Bazley's bounds for two particles on a sphere around a magnetic monopole, with Rydberg-dressed repulsion

Two charged particles on a sphere that is pierced evenly by two flux quanta have H = ½(π₁² + π₂²) + V, with V = 80/(1 + r⁶) along the chord r, for unit radius. The π are kinetic momenta, every Landau level is kept, and there is no Zeeman term. E is the lowest level with total angular momentum 0, whose states are spatially symmetric.

Bounds are rounded outwards (lower ones down, upper ones up). Gaps come from the printed numbers.

Write the state as f(r) times the free state in the lowest Landau level. On f, H = 1 + K + V, and means ⟨…⟩ have the weight r⁵ on [0, 2]. Here Krᵏ = ¼k(k + 6) rᵏ − k(k + 4) rᵏ⁻², so Kr² = −12 + 4r². ⟨Krᵏ⟩ = 0 gives ⟨r²⟩ = 3, ⟨r⁴⟩ = 48/5, ⟨r⁶⟩ = 32, ⟨r⁸⟩ = 768/7 and ⟨r¹⁰⟩ = 384.

K has eigenfunctions f₀ = 1 and f₁ = 1 − (1/3)r², at 0 and 4, and ⟨f₁²⟩ = ⟨1 − (2/3)r² + (1/9)r⁴⟩ = 1 − 2 + 16/15 = 1/15. If P projects on the first n, Schwarz's inequality gives Bazley's V ≥ P(PV⁻¹P)⁻¹P. K plus this smaller operator is an n × n matrix with all other levels untouched, so its levels are lower bounds. V⁻¹ = (1 + r⁶)/80 needs
⟨f₀|1 + r⁶|f₀⟩ = ⟨1 + r⁶⟩ = 1 + 32 = 33
⟨f₀|1 + r⁶|f₁⟩ = ⟨1 − (1/3)r² + r⁶ − (1/3)r⁸⟩ = 1 − 1 + 32 − 256/7 = −32/7
⟨f₁|1 + r⁶|f₁⟩ = ⟨1 − (2/3)r² + (1/9)r⁴ + r⁶ − (2/3)r⁸ + (1/9)r¹⁰⟩ = 167/105.
Normalized, V⁻¹ ≈ [[0.4125, −0.2213], [−0.2213, 0.2982]], which is inverted before rounding.
n = 1 gives the level 80/33 ≈ 2.424 < 4, so E − 1 ≥ 2.424.
For n = 2, inverting and adding K gives [[4.028, 2.989], [2.989, 9.572]], with lowest eigenvalue 6.8 − √(2.772² + 2.989²) ≈ 2.723 < 10, so E − 1 ≥ 2.723.

Rayleigh–Ritz in the same functions gives upper bounds. Here are the bounds on E − 1, with gaps relative to V's shift of this level, about 2.74.
n | lower | upper | gap
1 | 2.424 | 5.218 | 102%
2 | 2.723 | 2.791 | 2.5%
4 | 2.74213 | 2.74312 | 0.036%
8 | 2.7429351 | 2.7429375 | 8.8×10⁻⁵%
16 | 2.74293680497 | 2.74293680545 | 1.8×10⁻⁸%
Altogether 3.74293680497 ≤ E ≤ 3.74293680545.